A local energy with a node for a linear-plus-quadratic potential in three dimensions

(a) A particle in three dimensions has H = −∇² + V with V = r²/2 − 2r (ħ²/2m = 1). E₀ < E₁ < … are its levels among radial states. Bound the excited level E₁.
(b) E₀ < E₁ < … are its levels with angular momentum ℓ = 3. The rest is as in (a).

Bounds are rounded outwards (lower ones down, upper ones up). Gaps and percentages come from the rounded numbers as printed.

(a) Here ∇²ψ = ψ″ + 2ψ′/r, with weight r².

Let ξ = P exp(−∫W dr) have one node. States that vanish at ξ's node form a subspace of codimension one, on which Barta's argument works on each side, so E₁ ≥ inf U with U = Hξ/ξ = V + div W − W² + (2WP′ − ∇²P)/P and div W = W′ + 2W/r. W is chosen to cancel the pole, and primes mean d/dr.

Take P = r − 2 and W = r/4. Then
  2WP′ − ∇²P = r/2 − 2/r = (1/2 + 1/r)(r − 2)
  V + div W − W² = 7r²/16 − 2r + 3/4
  U = 7r²/16 − 2r + 5/4 + 1/r
  r(U + 5/8) = 7r³/16 − 2r² + 15r/8 + 1 = (7/16)r(r − 5/2)² + (3/16)(r − 55/24)² + 47/3072 ≥ 0
so E₁ ≥ −5/8 > −0.63.

Take P = r − 2 and W = r/2 − 1/2. Then
  2WP′ − ∇²P = r − 1 − 2/r = (1 + 1/r)(r − 2)
  V + div W − W² = r²/4 − 3r/2 + 5/4 − 1/r
  U = r²/4 − 3r/2 + 9/4
  U = (1/4)(r − 3)² ≥ 0
so E₁ ≥ 0.

Upper bound. The eigenvalues of H on any two-dimensional subspace, its Ritz values, lie above E₀ and E₁ in turn. Take φ = r³ e^(−2r) and the orthogonal χ = (r − 9/4)φ. Matrix elements are taken as (g, Hh) = ∫(g′h′ + Vgh). Averaging over the normalized φ², ⟨rⁿ⁺¹⟩/⟨rⁿ⟩ = (n + 9)/4, so ⟨1/r²⟩ = 2/7, ⟨1/r⟩ = 1/2, ⟨r⟩ = 9/4, ⟨r²⟩ = 45/8, ⟨r³⟩ = 495/32 and ⟨r⁴⟩ = 1485/32. Then
  (φ, Hφ) = ⟨r²/2 − 2r + 4 − 12/r + 9/r²⟩ = 45/16 − 9/2 + 4 − 6 + 18/7 = −125/112
  (φ, Hχ) = ⟨r³/2 − 25r²/8 + 17r/2 − 23 + 39/r − 81/(4r²)⟩ = 495/64 − 1125/64 + 153/8 − 23 + 39/2 − 81/14 = −1/224
  (χ, Hχ) = ⟨r⁴/2 − 17r³/4 + 497r²/32 − 353r/8 + 397/4 − 459/(4r) + 729/(16r²)⟩ = 1485/64 − 8415/128 + 22365/256 − 3177/32 + 397/4 − 459/8 + 729/56 = 781/1792
  ‖χ‖² = ⟨r² − 9r/2 + 81/16⟩ = 45/8 − 81/8 + 81/16 = 9/16
The Ritz values solve (E + 125/112)(E − 781/1008) = 1/28224, so E₀ ≤ −43/252 − √((953/1008)² + 1/28224) < −1.11 and E₁ ≤ −43/252 + √((953/1008)² + 1/28224) < 0.78.

So 0.00 ≤ E₁ ≤ 0.78, a gap of 47% of the spacing E₁ − E₀ (1.67). Numerically (uncertified) E₁ ≈ 0.445. On the same scale the lower bounds −0.63 and 0.00 miss it by 64% and 27%, and the upper by 20%.

(b) Writing ψ = r³Yf(r), with Y a spherical harmonic, makes f a radial function in 9 dimensions, with ∇²f = f″ + 8f′/r and weight r⁸.

States that vanish at ξ's node form a subspace of codimension one, on which Barta's argument works on each side, so E₁ ≥ inf U with U = Hξ/ξ = V + div W − W² + (2WP′ − ∇²P)/P and div W = W′ + 8W/r.

Take P = r − 3 and W = 4r/9. Then
  2WP′ − ∇²P = 8r/9 − 8/r = (8/9 + 8/(3r))(r − 3)
  V + div W − W² = 49r²/162 − 2r + 4
  U = 49r²/162 − 2r + 44/9 + 8/(3r)
  r(U − 58/25) = 49r³/162 − 2r² + 578r/225 + 8/3 = (r − 18/5)²(49r/162 + 112/675) + (8/675)(r − 33/5)² ≥ 0
so E₁ ≥ 58/25 = 2.32.

Take P = r − 3 and W = 11r/20 − 19/60. Then
  2WP′ − ∇²P = 11r/10 − 19/30 − 8/r = (11/10 + 8/(3r))(r − 3)
  V + div W − W² = 79r²/400 − 991r/600 + 17459/3600 − 38/(15r)
  U = 79r²/400 − 991r/600 + 21419/3600 + 2/(15r)
  r(U − 5/2) = 79r³/400 − 991r²/600 + 12419r/3600 + 2/15 = (r − 21/5)²(79r/400 + 11/1500) + 617r/22500 + 149/37500 ≥ 0
so E₁ ≥ 5/2 = 2.5.

Upper bound. Take φ = r⁵ e^(−3r) and the orthogonal χ = (r − 19/6)φ. Averaging over the normalized φ², ⟨rⁿ⁺¹⟩/⟨rⁿ⟩ = (n + 19)/6, so ⟨1/r²⟩ = 2/17, ⟨1/r⟩ = 1/3, ⟨r⟩ = 19/6, ⟨r²⟩ = 95/9, ⟨r³⟩ = 665/18 and ⟨r⁴⟩ = 7315/54. Then
  (φ, Hφ) = ⟨r²/2 − 2r + 9 − 30/r + 25/r²⟩ = 95/18 − 19/3 + 9 − 10 + 50/17 = 271/306
  (φ, Hχ) = ⟨r³/2 − 43r²/12 + 46r/3 − 123/2 + 125/r − 475/(6r²)⟩ = 665/36 − 4085/108 + 437/9 − 123/2 + 125/3 − 475/51 = 26/459
  (χ, Hχ) = ⟨r⁴/2 − 31r³/6 + 1921r²/72 − 2035r/18 + 1341/4 − 2945/(6r) + 9025/(36r²)⟩ = 7315/108 − 20615/108 + 182495/648 − 38665/108 + 1341/4 − 2945/18 + 9025/306 = 17659/11016
  ‖χ‖² = ⟨r² − 19r/3 + 361/36⟩ = 95/9 − 361/18 + 361/36 = 19/36
The Ritz values solve (E − 271/306)(E − 17659/5814) = 2704/444771, so E₀ ≤ 5702/2907 − √((695/646)² + 2704/444771) < 0.89 and E₁ ≤ 5702/2907 + √((695/646)² + 2704/444771) < 3.05.

So 2.50 ≤ E₁ ≤ 3.05, a gap of 27% of the spacing E₁ − E₀ (2.07). Numerically (uncertified) E₁ ≈ 2.931. On the same scale the lower bounds 2.32 and 2.50 miss it by 30% and 21%, and the upper by 5.7%.